Relaxation rate of a birth–death process with inflow

A count n = 0, 1, 2, … rises by one at rate b(n) = 4 (inflow) and falls by one at rate d(n) = 0.2n(n + 3) (recombination with an excess partner). Bound the generator's gap Δ, with no cut-off on n.

Bounds are rounded outwards (lower ones down, upper ones up), and the constant B in Hardy's inequality is rounded up. Percentages come from the printed bounds.

For any observable f, the differences f(n+1) − f(n) decay under a tridiagonal matrix whose row n is −d(n), a(n) = b(n) + d(n+1), −b(n+1). Constants drop out, so its lowest level is Δ. A positive trial vector with successive ratios v(n) gives Chen's Barta-type bound Δ ≥ inf κ(n), κ = a(n) − d(n)/v(n−1) − b(n+1)v(n).
With v = 1, κ = 0.4n + 0.8, and runs 0.8, 1.2, 1.6, 2, 2.4, 2.8, …. Its least value is at n = 0, so Δ ≥ 4/5.

From π(n+1)/π(n) = b(n)/d(n+1), the equilibrium π runs 0.024, 0.122, 0.244, 0.271, 0.193, 0.097, 0.036, 0.010, 0.0023, …, with median 3. Hardy's inequality gives Δ ≥ 1/(4B), where B is the largest product of a tail's probability and the resistance Σ1/(πb) between it and the median. From the unrounded π, the largest on each side are 0.1463 × 3.077 for n ≤ 1 and 0.1456 × 2.215 for n ≥ 5. So Δ ≥ 1/(4 × 0.451) ≥ 0.554.

To force κ ≥ x, take p(n) = b(n+1)v(n) from the pivots p(n) = a(n) − x − b(n)d(n)/p(n−1):
n | b | d | a | p at x = 1.82, rounded down | at 1.83, up
0 | 4 | 0 | 4.8 | 2.98 | 2.97
1 | 4 | 0.8 | 6 | 3.106 | 3.093
2 | 4 | 2 | 7.6 | 3.204 | 3.184
3 | 4 | 3.6 | 9.6 | 3.285 | 3.248
4 | 4 | 5.6 | 12 | 3.361 | 3.274
5 | 4 | 8 | 14.8 | 3.459 | 3.197
6 | 4 | 10.8 | 18 | 3.69 | 2.658
7 | 4 | 14 | 21.6 | 4.603 | −1.298
8 | 4 | 17.6 | 25.6 | – | –
As p(7) ≥ b(8), continue with v = 1. Then κ(8 + j) − 1.82 ≥ 0.4j + 2.18 ≥ 0, so Δ ≥ 1.82. The pivot −1.298 shows that a finite block has a level at or below 1.83, so Δ ≤ 1.83.

The same two tests, with x optimized:
pivots kept | tail v | Δ ≥ | Δ ≤ | width over the best upper bound | seconds
2 | 1 | 1.12 | 3.52 | 132% | 0.02
3 | 1 | 1.40 | 2.77 | 75% | 0.02
5 | 1 | 1.742 | 2.04 | 16% | 0.02
6 | 1 | 1.798 | 1.902 | 5.7% | 0.02
8 | 1 | 1.8216 | 1.8282 | 0.36% | 0.02
9 | 1 | 1.82261 | 1.82377 | 0.064% | 0.02
11 | 1 | 1.82278 | 1.82281 | 0.0016% | 0.02

So 1.82278 ≤ Δ ≤ 1.82281, a width of 0.0016% of the upper bound. Hardy reaches 30% of that bound, and v = 1 reaches 44%. The test function n has ⟨b⟩/Var n ≈ 4.00/2.09, about 1.05 times that bound (uncertified).